A one-dimensional cluster ABC with contact forces

The real line holds one particle A of mass 1, one particle B of mass 1 and one particle C of mass 2. H = Σpᵢ²/2mᵢ + Σgᵢⱼδ(xᵢ − xⱼ) over three pairs (ħ = 1), where g(AB) = −2, g(AC) = −3 and g(BC) = −1. Is ABC stable, and where is the bottom E of its spectrum?

Decimal bounds, including those on the margin of stability, are rounded outwards (lower ones down, upper ones up). Percentages come from the printed bounds.

A pair of reduced mass μ has the cusp exp(−κ|x|), with κ = −μg: κ(AB) = 2 × 1/2 = 1, κ(AC) = 3 × 2/3 = 2 and κ(BC) = 1 × 2/3 = 2/3. So AB is bound at −½ × 1 × 2 = −1, AC is bound at −½ × 2 × 3 = −3 and BC is bound at −½ × 2/3 × 1 = −1/3.

Hall–Post: the internal kinetic energy is the sum of the pairs' relative ones with weights (mᵢ + mⱼ)/4, and each weight divides that pair's energy. That gives E ≥ −1/(1/2) − 3/(3/4) − (1/3)/(3/4) = −58/9 ≥ −6.4445.

Barta: E is at least the least Hψ/ψ of any positive ψ. The product ψ of the three cusps cancels every δ, and decays in each gap at the rate a = Σκ of the pairs spanning it. With vᵢ = −∂ᵢ ln ψ/mᵢ, the three orderings up to reflection have
ordering | a | v | Hψ/ψ = −Σ½mv² | probability
ABC | 3, 8/3 | −3, 1/3, 4/3 | −9/2 − 1/18 − 16/9 = −19/3 | 5/22
ACB | 3, 5/3 | −3, 2/3, 5/3 | −9/2 − 4/9 − 25/18 = −19/3 | 4/11
BAC | 5/3, 8/3 | −5/3, −1, 4/3 | −25/18 − 1/2 − 16/9 = −11/3 | 9/22
The least value, in ABC and ACB, proves E ≥ −19/3 ≥ −6.3334. The probabilities go as 1/Πa, and averaging gives E ≤ −173/33 ≤ −5.2424.

The v need not be a gradient. Squaring ∂ᵢ + mᵢvᵢ proves E ≥ −max Σ½mv² whenever the separation speeds of two neighbours, before and after their exchange, add up to at least −2g: 4 for AB, 6 for AC and 2 for BC. The optimum rounds to this, with v reversed and negated in mirror images.
ordering | v | Σ½mv²
ABC | −2.74, 0.28, 1.24 | 5.3306
ACB | −2.74, 0.56, 1.6 | 5.3474
BAC | −2.08, −1.1, 1.6 | 5.3282
In ACB, for instance, AC has 3.3 + 2.7 = 6 with CAB and CB has 1.04 + 0.96 = 2 with ABC. Hence E ≥ −5.3474.

For an upper bound, let the rate in a gap depend freely on the two groups that it separates: a = 2.9 for A–BC, 1.8 for B–AC and 2.8 for C–AB.
ordering | probability | v | Σ½mv² | contacts Σga
ABC | 0.2400 | −2.9, 0.1, 1.4 | 6.170 | −5.8 − 2.8 = −8.6
ACB | 0.3733 | −2.9, 0.55, 1.8 | 6.128 | −8.7 − 1.8 = −10.5
BAC | 0.3867 | −1.8, −1, 1.4 | 4.080 | −3.6 − 8.4 = −12
The unrounded entries give E ≤ −5.2780, and sums of 3, 8 and 24 such functions give −5.2892, −5.2974 and −5.2989 (0.58 s).

Against E ≤ −5.2989, relative gaps are 22% for Hall–Post, 20% for Barta and 0.71% for the unrounded v, whose bound is −5.3365 (8 ms). Uncertified, the optimum's multipliers (and the trial state) give probability 0.399 (0.386) to ACB, 0.342 (0.368) to BAC and 0.259 (0.246) to ABC, while ⟨δ⟩ is 1.42 (1.39) for AB, 2.18 (2.17) for AC and 1.28 (1.33) for BC.

Thresholds are −3 for B + AC, −1 for C + AB and −1/3 for A + BC. So ABC is stable, by at least 2.2989 and at most 2.3365, against B + AC.